Quantum bond vibrations in an acyclic C₁₃H₁₅ skeleton

In a Su–Schrieffer–Heeger model without Coulomb terms, 13 π electrons in all, each of spin ½, move on 13 carbon atoms, bonded along 1–2–3–4–5–6–7–8, 4–12–13, 5–9–10–11. The one-electron matrix h has −t on each of the 12 bonds, and each t is the coordinate of its own untruncated oscillator, with the potential (t − 1)²/κ and the quantum ω. In units of an unstrained bond's hopping, κ = 0.5 and ω = 0.05. Enclose the ground energy E, counted from the free oscillators' zero-point energy.

Bounds are rounded outwards (lower ones down, upper ones up), and both terms of a bond's energy are rounded so as to lower it. The tables' gaps come from the printed numbers.

At t = 1, det(x + h) = x(x² − 2)(x¹⁰ − 10x⁸ + 33x⁶ − 43x⁴ + 20x² − 2). The occupied Hückel levels are −2.204, −1.646, −1.414, −1.262, −0.839, −0.368, 0, the last singly, which before rounding give −15.467. A Lewis structure that doubles 1–2, 3–4, 5–9, 7–8, 10–11, 12–13, at t = 1.5, gives E ≤ −6·2.5 = −15.

At any geometry the electrons' energy is at least −tr|X|, with X = h − μ, and tr|X| ≤ tr(A + XA⁻¹X)/2 for every matrix A > 0. That is quadratic in the t's, so H lies above a set of softened harmonic oscillators. For μ = 0 and a diagonal A, each atom adds −A/2. A bond gains −ct², with c the mean of 1/A on its two atoms, and its ground energy is −c/(1 − κc) + (ω/2)(√(1 − κc) − 1).
A = 1.9, as in McClelland's bound, gives E ≥ −13·0.95 − 12(0.7143 + 0.0036) = −20.9648. Better, take A = 1.4 on the four atoms with one bond, 1.9 on the seven atoms with two bonds and 2.3 on the two atoms with three bonds:
four bonds of type 1–2: c = 165/266, 1 − κc = 367/532, energy −0.8992 − 0.0043
three bonds of type 2–2: c = 10/19, 1 − κc = 14/19, energy −0.7143 − 0.0036
four bonds of type 2–3: c = 210/437, 1 − κc = 332/437, energy −0.6326 − 0.0033
one bond of type 3–3: c = 10/23, 1 − κc = 18/23, energy −0.5556 − 0.0029
So E ≥ −(4·1.4 + 7·1.9 + 2·2.3)/2 − 4·0.9035 − 3·0.7179 − 4·0.6359 − 1·0.5585 = −20.6198.

From above, relaxing the bonds to t = 1 + κp, with p the bond order, moves the levels to −2.82, −2.19, −1.90, −1.72, −1.20, −0.61, 0, at an elastic cost of 2.705. From the unrounded levels, that determinant gives E ≤ −18.140, and mixing in states with one phonon and one electron–hole pair gives E ≤ −18.155 (30 ms). The tables give upper minus lower bound relative to the upper bound's gain over Hückel, here 2.688. The choice A = |X|, with μ at the Fermi level, makes the inequality exact at one geometry, but here μ lies on the half-filled level, so |X| is singular. The first two rows are worked above, and the last bound is a separate certificate with a full matrix A.
A | E ≥ | gap
a number | −20.9648 | 105%
by number of bonds | −20.6198 | 92%
optimized (20 ms) | −18.338 | 6.8%

The optimized A leaves frequencies of 0.21, 0.27, 0.32, 0.68, 0.72, 0.75, 0.79, 0.84, 0.85, 0.85, 0.86, 0.88 times ω. Against the determinant it loses 0.198, 50% of that in the potential's minimum and 50% in zero-point energy, while the phonon admixture gains 0.015. Uncertified:
bonds | relaxed t | mean t in the lower bound
1–2 | 1.45 | 1.45
2–3 | 1.22 | 1.22
3–4 | 1.39 | 1.38
4–5 | 1.18 | 1.18
4–12 | 1.19 | 1.19
5–6, 5–9 | 1.31 | 1.30
6–7, 9–10 | 1.26 | 1.26
7–8, 10–11 | 1.42 | 1.42
12–13 | 1.46 | 1.46

one change | range of relaxed t | E ≥, optimized A | E ≤ | gap
ω = 0.03 | as above | −18.297 | −18.149 | 5.5%
ω = 0.3 | as above | −18.750 | −18.221 | 19%
ω = 0.5 | as above | −19.032 | −18.264 | 27%
ω = 1 | as above | −19.666 | −18.349 | 46%
κ = 0.1 | 1.04 to 1.09 | −16.059 | −16.000 | 11%
κ = 0.2 | 1.08 to 1.18 | −16.628 | −16.535 | 8.7%
κ = 0.3 | 1.11 to 1.27 | −17.196 | −17.073 | 7.7%
κ = 1.2 | 1.37 to 2.14 | −22.431 | −22.010 | 6.4%
κ = 1.5 | 1.43 to 2.43 | −24.230 | −23.689 | 6.6%